Frustrating spins 1/2 on a sawtooth ring of 6 triangles

All 12 sites have spin s = 1/2. H = Σ J Sᵢ·Sⱼ over 18 bonds:
J = 1 on 1–2, 1–3, 1–12, 3–5, 4–5, 5–6, 6–7, 7–8, 8–9, 9–10, 10–11, 11–12
J = x on 1–11, 2–3, 3–4, 5–7, 7–9, 9–11
As x rises from 0, bound the first point x* at which the ground state's total spin changes.

Bounds are rounded outwards (lower ones down, upper ones up), and the intercepts and slopes of the states' lines are rounded up. Percentages come from the printed bounds.

Write H = A + xB. For x ≤ 0, Lieb–Mattis applies to the sublattices {1,5,7,9,11} and {2,3,4,6,8,10,12}, of spins 5×1/2 = 5/2 and 7×1/2 = 7/2, so S = 1. Let E be the lowest energy with S = 1, and F that of the other 6 sectors. Certified diagonalization (<0.1 s) gives, at x = 0:
S | multiplets | energy ≥ | slope ⟨B⟩ ≤
0 | 132 | −4.754 | 0.841
1 | 297 | −5.092 | 1.113
2 | 275 | −4.415 | 1.028
3 | 154 | −3.062 | 1.083
4 | 54 | −1.275 | 1.279
The 2 sectors left out have energy ≥ 0.723.

Split B into solvable pieces, with S(…) summing spins:
  S₃·S(2,4) ≥ −(1/2)×(1 + 1) = −1
  S₇·S(5,9) ≥ −(1/2)×(1 + 1) = −1; likewise S₁₁·S(1,9)
So B ≥ −1 − 2×1 = −3. By Weyl, F ≥ −4.754 − 3x while E's state at x = 0 gives E ≤ −5.091 + 1.113x, so x* ≥ 0.337/4.113 ≥ 0.0819.

E and F are concave, so they lie above their chords and below their states' lines ⟨A⟩ + x⟨B⟩. The spin holds while one of E's lines is under F's chords, and has changed once one of F's lines is under E's chords. A coarse scan first finds the spin changed at x = 1, so start there.
x = 1: E ≥ −4.241 with line −3.055 − 1.184x, and F ≥ −4.501 (S = 0) with line −3.677 − 0.822x.
  −5.091 + 1.113x minus F's chord is −0.337 at 0 and 0.523 at 1, so x* ≥ 1×0.337/0.86 ≥ 0.39.
  −3.677 − 0.822x minus E's chord is 1.415 at 0 and −0.258 at 1, so x* ≤ 1×1.415/1.673 ≤ 0.85.
x = 0.5: E ≥ −4.583 with line −5.032 + 0.899x, and F ≥ −4.437 (S = 0) with line −4.617 + 0.362x.
  [0, 0.5] is safe: at worst, at 0.5, −4.582 < −4.437.
  −5.032 + 0.899x minus F's chord is −0.1455 at 0.5 and 0.368 at 1, so x* ≥ 0.5 + 0.5×0.1455/0.5135 ≥ 0.64.
  −3.677 − 0.822x minus E's chord is 0.495 at 0.5 and −0.258 at 1, so x* ≤ 0.5 + 0.5×0.495/0.753 ≤ 0.83.
x = 0.7: E ≥ −4.417 with line −4.945 + 0.757x, and F ≥ −4.393 (S = 0) with line −4.425 + 0.048x.
  [0.5, 0.7] is safe: at worst, at 0.7, −4.415 < −4.393.
  −4.945 + 0.757x minus F's chord is −0.0221 at 0.7 and 0.313 at 1, so x* ≥ 0.7 + 0.3×0.0221/0.3351 ≥ 0.719.
  −4.425 + 0.048x minus E's chord is 0.0256 at 0.7 and −0.136 at 1, so x* ≤ 0.7 + 0.3×0.0256/0.1616 ≤ 0.748.
x = 0.76: E ≥ −4.3728 with line −4.9071 + 0.7031x, and F ≥ −4.3939 (S = 0) with line −4.3253 − 0.0902x.
  −4.9071 + 0.7031x minus F's chord is −0.02193 at 0.7 and 0.021156 at 0.76, so x* ≥ 0.7 + 0.06×0.02193/0.043086 ≥ 0.7305.
  −4.3253 − 0.0902x minus E's chord is 0.02856 at 0.7 and −0.021052 at 0.76, so x* ≤ 0.7 + 0.06×0.02856/0.049612 ≤ 0.7346.
x = 0.733: E ≥ −4.3921 with line −4.9254 + 0.7277x, and F ≥ −4.3924 (S = 0) with line −4.3737 − 0.0254x.
  −4.9254 + 0.7277x minus F's chord is −0.02301 at 0.7 and 0.0004041 at 0.733, so x* ≥ 0.7 + 0.033×0.02301/0.0234141 ≥ 0.7324.
  −4.3737 − 0.0254x minus E's chord is 0.02552 at 0.7 and −0.0002182 at 0.733, so x* ≤ 0.7 + 0.033×0.02552/0.0257382 ≤ 0.7328.

So 0.7324 ≤ x* ≤ 0.7328. The width is 0.055% of the lower end, and Weyl's bound reached 11% of that end. To first order in x, S = 0 would cross at (−4.754 + 5.092)/(1.113 − 0.841) ≈ 1.24. Classical spins start to cant near 0.500. Further diagonalization finds a ground state with S = 0 at x = 0.735, 1 and 1.5; S = 1 at x = 2; S = 2 at x = 3, 5 and 10.